Deep tunnelling of CD₃ in 3-fluoro-2-methylpropene

The CD₃ group of 3-fluoro-2-methylpropene (SMILES C=C(C)CF), with the dihedral C(also bonded to H and H)–C–C–F near 0°, turns about its C–C bond. In cm⁻¹, on 2π-periodic functions,

H = −2.91 d²/dφ² + V, V = 585(1 − cos 3φ)/2 − 30(1 − cos 6φ)/2.

V was fitted to MP2/def2-TZVP energies along a relaxed scan, and F = 2.91 comes from the reduced moment of inertia; the rounded numbers define H.

The ground state, of energy E₀, has period 2π/3. The lowest level whose state gains a phase exp(2πi/3) over that angle lies higher by δ. Bound δ without subtracting two energies. All claims are about this model, not about experiment.

Bounds on E₀, δ and the integrals M and R are rounded outwards (lower ones down, upper ones up), but the tabulated q± and ψ± to the nearest. Ratios, percentages and bounds on δ come from the printed numbers.

Put θ = 3φ, let ψ be the ground state, and write M = ∫ψ² dθ and R = ∫ψ⁻² dθ over one period. Write the other state as fψ, with f(θ + 2π) = exp(2πi/3)f(θ). Then δ = min 26.19∫ψ²|f′|²/∫ψ²|f|². Over any period f changes by √3|f|, so by Cauchy–Schwarz 3|f|² ≤ R∫ψ²|f′|², and δ ≥ 78.57/(MR). Since 4·30 < 585, V rises all the way from θ = 0 to π, and ψ falls. Now try f = 1 + (exp(2πi/3) − 1)t, with t(θ) = R⁻¹∫₀^θ ψ⁻². It has |f|² = 1 − 3t(1 − t), and ψ²t ≤ θ/R up to π, so ∫ψ²|f|² ≥ M − 3π²/R and δ ≤ 78.57/(MR − 3π²).

A rough E₀ is enough. With c = cos θ, exp(2c) has local energy 157.74 − 240.12c + 134.76c² ≥ 50.7, which is Barta's lower bound. The state cos^8(θ/2) has ⟨c⟩ = 8/9 and energy 26.19·8²/60 + 585/18 − 30·17/(9·10) ≈ 27.94 + 32.50 − 5.67. So 50.7 ≤ E₀ ≤ 54.8.

Start at the barrier top with ψ = 1, ψ′ = 0, and follow ψ″ = qψ, q = (V − E₀)/26.19, into the well. By Sturm's comparison a larger q makes ψ larger. On 8 steps of 22.5°, use q₊ = (max V − 50.7)/26.19 or q₋ = (min V − 54.8)/26.19, with values of ψ± at each step's end:

θ | V | q₋ | q₊ | ψ₋ | ψ₊
180° to 157.5° | 585.0 to 558.3 | 19.23 | 20.40 | 2.89 | 3.03
157.5° to 135° | 558.3 to 484.3 | 16.40 | 19.38 | 14.3 | 16.8
135° to 112.5° | 484.3 to 378.8 | 12.37 | 16.56 | 60.8 | 86.4
112.5° to 90° | 378.8 to 262.5 | 7.931 | 12.53 | 205 | 372
90° to 67.5° | 262.5 to 155.0 | 3.824 | 8.087 | 525 | 1260
67.5° to 45° | 155.0 to 70.7 | 0.6060 | 3.981 | 994 | 3270
45° to 22.5° | 70.7 to 17.9 | −1.410 | 0.7626 | 1380 | 6300
22.5° to 0° | 17.9 to 0.0 | −2.092 | −1.253 | held | 8920

The first entries are cosh(4.385π/8) and cosh(4.517π/8). ψ₋ is held constant from the step on which it would turn down, since the true ψ keeps rising. Integrating exactly, M ≤ 2∫ψ₊² ≤ 7.01×10⁷ and R ≤ 2∫ψ₋⁻² ≤ 0.458, which already proves δ ≥ 2.44×10⁻⁶ cm⁻¹. The table refines the steps, and its starred rows use 54.63 ≤ E₀ ≤ 54.631, from 11 plane waves and a Schur complement.

steps | M | R | δ | upper/lower | time
8 | [3220000, 7.01×10⁷] | [0.443, 0.458] | [2.44×10⁻⁶, 5.51×10⁻⁵] | 23 | 1 ms
20 | [8340000, 3.10×10⁷] | [0.4437, 0.4486] | [5.64×10⁻⁶, 2.13×10⁻⁵] | 3.8 | 2 ms
100 | [1.34×10⁷, 1.97×10⁷] | [0.4443, 0.4467] | [8.92×10⁻⁶, 1.32×10⁻⁵] | 1.48 | 7 ms
500 | [1.47×10⁷, 1.80×10⁷] | [0.4445, 0.4465] | [9.77×10⁻⁶, 1.21×10⁻⁵] | 1.24 | 40 ms
2500 | [1.50×10⁷, 1.76×10⁷] | [0.4446, 0.4464] | [1.00×10⁻⁵, 1.18×10⁻⁵] | 1.18 | 200 ms
2500* | [1.512×10⁷, 1.528×10⁷] | [0.446296, 0.446319] | [1.152×10⁻⁵, 1.165×10⁻⁵] | 1.011 | 200 ms
20000* | [1.5191×10⁷, 1.5210×10⁷] | [0.4463056, 0.4463088] | [1.1574×10⁻⁵, 1.1589×10⁻⁵] | 1.0013 | 1.4 s

At 2500 steps the rough E₀ accounts for 93% of ln(upper/lower). In the end E₀ is known to 0.001 cm⁻¹ and δ to 1.5×10⁻⁸, or 0.13% of itself; subtraction would need both levels to 10 digits (uncertified, it gives 1.1582×10⁻⁵). Half a tunnelling period of the CD₃ group in 3-fluoro-2-methylpropene is about 1.4×10⁻⁶ s. Mathieu's deep-well formula 157.14·√(2/π)·s^(3/4)·exp(−4√s), with s = 585/26.19 ≈ 22.3368 and the term −30(1 − cos 6φ)/2 ignored, gives 7.94×10⁻⁶, or 0.686 times the lower bound.

Gaps and ratios use the printed bounds unless stated. Intermediate decimals and uncertified values are each rounded from full precision. The final bounds are the row with 20000 steps, and the worked staircase is the first row.